Bounds from closed walks for the Falicov–Kimball model on the square lattice at n = 1

Spin-½ electrons move on an infinite two-dimensional lattice. The bond vectors, in the lattice basis, are (1,0), (0,1). Each site has four bonds.

  H = −Σ_bonds t↑ T↑_ij + Σ_sites U d_i,

with T↑_ij = c†_i↑ c_j↑ + h.c., n_i = n_i↑ + n_i↓ and d_i = n_i↑ n_i↓. Here t↑ = 1 and U = 8. There is n = 1 electron per site, with any magnetization, and e is the ground-state energy per site. What do closed walks prove about e and ⟨d⟩?

Bounds are rounded outwards (lower ones down, upper ones up).

The Langer–Mattis bound. The lattice is bipartite, so averaging over particle–hole conjugation makes every ⟨n_iσ⟩ = ½. Then b_iσ = (2n_i,−σ − 1)c_iσ has {b, b†} = 1 and ⟨{c, b†}⟩ = 0, so c and b obey Pauli's principle as two orbitals would. Since d = (c†b + b†c)/4 + n_σ/2, H is quadratic in them apart from U/4 per site, and a level ε of the spin-up hopping matrix gives the block [[ε, 2], [2, 0]] for spin up, which takes all of U. Filling the negative levels gives
  e ≥ 2 − avg √(0.25ε² + 4),
where avg is the mean over that matrix's spectrum. Freezing the down spins on either sublattice, with equal probability, puts the up spins in a staggered potential ±4, so
  e ≤ 2 − avg √(0.25ε² + 4). The two expressions agree, so this is the exact energy.

The band is ε = −2 cos k₁ − 2 cos k₂. Let w count the walks of j steps to each site. Then Σw², averaged over the start, is M_2j = avg ε^2j.
  From the origin, by j:
    1: 1 on (−1,0), (0,−1), (0,1), (1,0). Σw² = 4.
    2: 4 on (0,0); 2 on (−1,−1), (−1,1), (1,−1), (1,1); 1 on (−2,0), (0,−2), (0,2), (2,0). Σw² = 36.
    3: 9 on (−1,0), (0,−1), (0,1), (1,0); 3 on (−2,−1), (−2,1), (−1,−2), (−1,2), (1,−2), (1,2), (2,−1), (2,1); 1 on (−3,0), (0,−3), (0,3), (3,0). Σw² = 400.
    4: 36 on (0,0); 24 on 4 sites; 16 on 4 sites; 6 on 4 sites; 4 on 8 sites; 1 on 4 sites. Σw² = 4900.
    5: 100 on 4 sites; 50 on 8 sites; 25 on 4 sites; 10 on 8 sites; 5 on 8 sites; 1 on 4 sites. Σw² = 63504.
    6: 400 on (0,0); 300 on 4 sites; 225 on 4 sites; 120 on 4 sites; 90 on 8 sites; 36 on 4 sites; 20 on 4 sites; 15 on 8 sites; 6 on 8 sites; 1 on 4 sites. Σw² = 853776.
So M_2 = 4, M_4 = 36, M_6 = 400, M_8 = 4900, M_10 = 63504 and M_12 = 853776.

In x = ε², the square root has negative even derivatives and positive odd ones. So Gauss's quadrature overestimates its mean, and Radau's, with an extra node at x = 0, underestimates it.
  One Gauss node, at M_2: e ≥ 2 − √(0.25 × 4 + 4) ≥ −0.2361.
  One Radau node, at M_4/M_2 = 9 with weight M_2²/M_4 = 4/9: 2 − (5/9) × 2 − (4/9)√(0.25 × 9 + 4) gives e ≤ −0.2222.
More nodes are zeros of the orthogonal polynomials P_(j+1) = εP_j − a_j P_(j−1), with a_j = 4, 5, 3.8, 409/95, 30095/7771, ≈4.1692. Numbers marked ≈ are rounded from exact fractions, which the later steps use. An equation with ≈ has rounded coefficients, and the nodes solve the exact one. Each sum is of weight × square root, and its bound is certified from unrounded values.
  Gauss, to M_6: 5x² − 64x + 76 = 0 at 1.32457 and 11.47543; 0.73643 × 2.08114 + 0.26357 × 2.62085 ≈ 2.22339, so e ≥ −0.2234.
  Radau, to M_8: 19x² − 325x + 1025 = 0 at 4.17084 and 12.93443; 0.39903 × 2.00000 + 0.43056 × 2.24560 + 0.17041 × 2.68954 ≈ 2.22325, so e ≤ −0.2232.
  Gauss, to M_10: 409x³ − 8580x² + 42339x − 24076 = 0 at 0.65216, 6.55429 and 13.77155; 0.58063 × 2.04035 + 0.29846 × 2.37457 + 0.12091 × 2.72817 ≈ 2.22327, so e ≥ −0.2233.
  Radau, to M_12: x³ − 25.147x² + 174.83x − 283.78 ≈ 0 at 2.33397, 8.48728 and 14.32596; 0.31625 × 2.00000 + 0.37786 × 2.14091 + 0.21649 × 2.47423 + 0.08940 × 2.75345 ≈ 2.22327, so e ≤ −0.2232.
Walks of 16, 24 or 32 steps give −0.22327 ≤ e ≤ −0.22326, in <0.1 s.

Anderson's bound instead spreads one cell of H − μN over equivalent terms of an operator h on the sites 01 02 10 11 12 21, numbered from 1, and takes its lowest level over all particle numbers. Sites are named by position, so 10 is the site at (1,0). The best weights, at μ = 4, round to
  h = −(T↑_14 + T↑_45)/2 − (T↑_34 + T↑_46)/2 + 8 d_4 − 4 n_4.
With 0, 1, 2, … electrons the lowest levels are about 0.00, −4.236, −4.236, −4.236, −4.236, −4.236, −4.236, −4.236, −4.236, −4.236, −4.236, −4.236, 0.00. The proved minimum gives e ≥ −4.23607 + 4 = −0.23607.
Below, U varies, and the best bounds' gap is relative to |upper bound|.
U | Langer–Mattis | cluster | upper bound | gap
2 | −0.51280 | −0.61804 | −0.51278 | last digit
4 | −0.36566 | −0.41422 | −0.36565 | last digit
8 | −0.22327 | −0.23607 | −0.22326 | last digit
16 | −0.12095 | −0.12311 | −0.12094 | last digit
32 | −0.06197 | −0.06226 | −0.06196 | last digit
The cluster is better in no row.

Thus, at U = 8, −0.22327 ≤ e ≤ −0.22326. The lower bound comes from walks of 32 steps, by a separate certificate that is not shown. Since e is concave in U with slope ⟨d⟩, the chord to U = 16 gives ⟨d⟩ ≥ (−0.12095 + 0.22326)/8 ≥ 0.012, and that to U = 4 gives ⟨d⟩ ≤ (−0.22326 + 0.36566)/4 ≤ 0.036. Uncertified, the exact formula's slope is 0.023, and a mean-field state with about the energy of the upper bound has 0.023.